Ground-state conditions on ⟨X⟩ for the transverse-field Ising antiferromagnet on a five-coordinated tetragonal net, J = (0.5, 1, 0.5), h = 2

Spins 1/2 with Pauli matrices X, Y, Z sit on an infinite five-coordinated tetragonal net. Its 3D cell has eight sites (A1 to A8), and A4(1,0,0) is A4 shifted by (1,0,0) cells. Each cell's 20 bonds form three symmetry classes:
class 1, J₁ = 0.5: A1–A4(1,0,0), A1–A7, A2–A3, A2–A6(0,0,−1), A3–A5, A4–A8(−1,0,−1), A5–A6, A7–A8 (making chains)
class 2, J₂ = 1: A1–A3(0,−1,0), A1–A3(1,−1,0), A2–A4, A2–A4(0,1,0), A5–A7, A5–A7(0,1,0), A6–A8, A6–A8(−1,0,0) (making chains)
class 3, J₃ = 0.5: A1–A2, A3–A7(−1,0,0), A4–A6(−1,−1,−1), A5–A8(−1,1,0) (making dimers)
H = Σ J ZᵢZⱼ − h Σ Xᵢ counts each bond once, with h = 2. Bound x, the mean of ⟨X⟩ over the sites, from both sides, for every periodic state that has the least energy per site, e.

Bounds and ranges are rounded outwards (lower ends down, upper ends up). Widths and percentages come from the printed numbers.

Let z₁, z₂, z₃ be the means of ⟨ZZ⟩ over each class and x that of ⟨X⟩ over the sites. Then e = 0.5 z₁ + z₂ + 0.25 z₃ − 2x. A ground state is stationary, ⟨[H, O]⟩ = 0 for any local O. It is also stable, ⟨P†[H, P]⟩ ≥ 0, as no local operator P can lower its energy (Bratteli–Kishimoto–Robinson). Both conditions are linear in the state, so they survive averaging over symmetries.

Call A1 site 0 and its neighbours A7, A4(1,0,0), A3(0,−1,0), A3(1,−1,0), A2 sites 1 to 5. Then
  [H, Z₀]/2i = 2Y₀
  [H, Y₀]/2i = −2Z₀ − 0.5 X₀Z₁ − 0.5 X₀Z₂ − X₀Z₃ − X₀Z₄ − 0.5 X₀Z₅
For P = aZ₀ + ibY₀, stability reads a²(2x) + 2ab(2) + b²(2x − z₁ − 2z₂ − 0.5 z₃) ≥ 0 for all real a and b. So x > 0 and, since |⟨ZZ⟩| ≤ 1, the determinant gives 2x² + 3.5 x ≥ 2. That alone proves x ≥ 0.453.
Stationarity of Y₀Z₁, with equivalent strings merged, is
  −0.5 x + 2⟨Y₀Y₁⟩ − 2z₁ − 0.5 ⟨X₀Z₁Z₂⟩ − ⟨X₀Z₁Z₃⟩ − ⟨X₀Z₁Z₄⟩ − 0.5 ⟨X₀Z₁Z₅⟩ = 0.

Any state bounds e from above. These repeat a unit along the given cell vectors, perhaps with commuting or disjoint gates on top, so that interval arithmetic can evaluate them on the infinite lattice.
optimized unit | repeated by | e ≤
24 unentangled spins | (1,0,0) (0,3,0) (0,0,1) | −2.0508
eight spins with 20 commuting gates exp(−iθSᶻSᶻ), one a bond, in local axes | (1,0,0) (0,1,0) (0,0,1) | −2.1570
two 12-site clusters | (2,1,0) (1,−1,0) (0,1,1) | −2.1144
one 16-site cluster joined by two 4-site, two 3-site and one 2-site gate | (1,1,0) (1,−1,0) (0,0,1) | −2.1520

The matrix ⟨P†Q⟩ over any list of operators is positive semidefinite in every state. A ground state averaged over symmetries keeps its energy, so entries can be equated under translations and 8 point operations, and many vanish or coincide by spin symmetries and time reversal. Optimizing over the remaining entries, or moments, is a semidefinite program, whose dual certificate is verified in interval arithmetic. The list is centred on A1, with 1 included, and reach is the sum of an operator's sites' distances from the centre, in bonds. This positivity uses X, Y, Z to reach 2 (72); H's own bond strings to reach 1 (5); other Pauli strings on bonds to reach 1 (40). Stability uses X, Y, Z to reach 1 (18); bond strings to reach 1 (45). The equations come from those short products O of two listed operators whose commutator needs no new moment. Each row minimizes and maximizes x, and also e where no trial energy is assumed.
row | constraints | moments | equations | x | width, of the possible 2 | e | seconds for x
1 | positivity, and e at most the unentangled state's | 732 | 0 | 0.537 to 0.998 | 23% | ≥ −2.1998 | 0.7
2 | positivity, and e at most the best trial state's | 732 | 0 | 0.701 to 0.963 | 13% | ≥ −2.1998 | 0.6
3 | positivity and stationarity, with no trial state | 732 | 23 | −0.929 to 0.930 | 93% | −2.1995 to 2.3525 | 0.5
4 | row 3, and stability for P on one site | 732 | 23 | 0.711 to 0.930 | 11% | −2.1995 to −2.0095 | 0.8
5 | row 3, and stability for sums of one-site operators | 732 | 23 | 0.740 to 0.930 | 9.5% | −2.1995 to −2.1061 | 0.6
6 | row 5, with bond strings in those sums | 1132 | 83 | 0.803 to 0.930 | 6.4% | −2.1990 to −2.1491 | 3
7 | row 6 without stationarity | 1132 | 0 | 0.776 to 0.933 | 7.9% | −2.1998 to −2.1438 | 2
8 | row 6, and e at most the best trial state's | 1132 | 83 | 0.803 to 0.930 | 6.4% | ≥ −2.1990 | 2
9 | row 8 with longer lists | 3230 | 126 | 0.812 to 0.922 | 5.5% | ≥ −2.1896 | 41

Row 9 takes X, Y, Z to reach 3 (201); H's own bond strings to reach 4 (34) for positivity. The trial energy alone (row 2) leaves a window of 0.262, stability and stationarity alone (row 6) leave 0.127, and together (row 8) they leave 0.127. With no wavefunction at all, the conditions prove e ≤ −2.1491, which beats the unentangled state but not the best one.

The rows' certificates aren't printed. Row 9 gives the best lower bound on e, and a trial state the best upper one. So −2.1896 ≤ e ≤ −2.1570, which is 0.1062 to 0.1388 below the unentangled state's −2.0508. Diagonalizing 16 sites with periods (1,1,0) (1,−1,0) (0,0,1) gives an uncertified −2.1695.
The result is 0.812 ≤ x ≤ 0.922, from row 9. The unentangled state has 0.827, and the best trial state has 0.934, which is ruled out. Row 8 also bounds other symmetry-averaged means:
mean | proved range
z₁ | −0.301 to −0.070
z₂ | −0.394 to −0.214
z₃ | −0.264 to 0.130
ZZ on A1–A5(0,−1,0) (2 steps apart) | −0.024 to 0.264
ZZ on A1–A2(1,0,0) (2 steps apart) | −0.069 to 0.239
ZZ on A1–A1(0,1,0) (3 steps apart) | −0.283 to 0.300

At other fields, row 6 needs no trial state to give:
h | x | e | width of e's range, relative to its lower end
0.5 | 0.191 to 0.746 | −1.3626 to −0.7107 | 48%
1 | 0.392 to 0.838 | −1.5220 to −1.2005 | 21%
1.5 | 0.605 to 0.896 | −1.8049 to −1.6750 | 7.2%
2.5 | 0.910 to 0.951 | −2.6493 to −2.6280 | 0.80%
3 | 0.949 to 0.964 | −3.1208 to −3.1103 | 0.34%
4 | 0.975 to 0.979 | −4.0883 to −4.0847 | 0.088%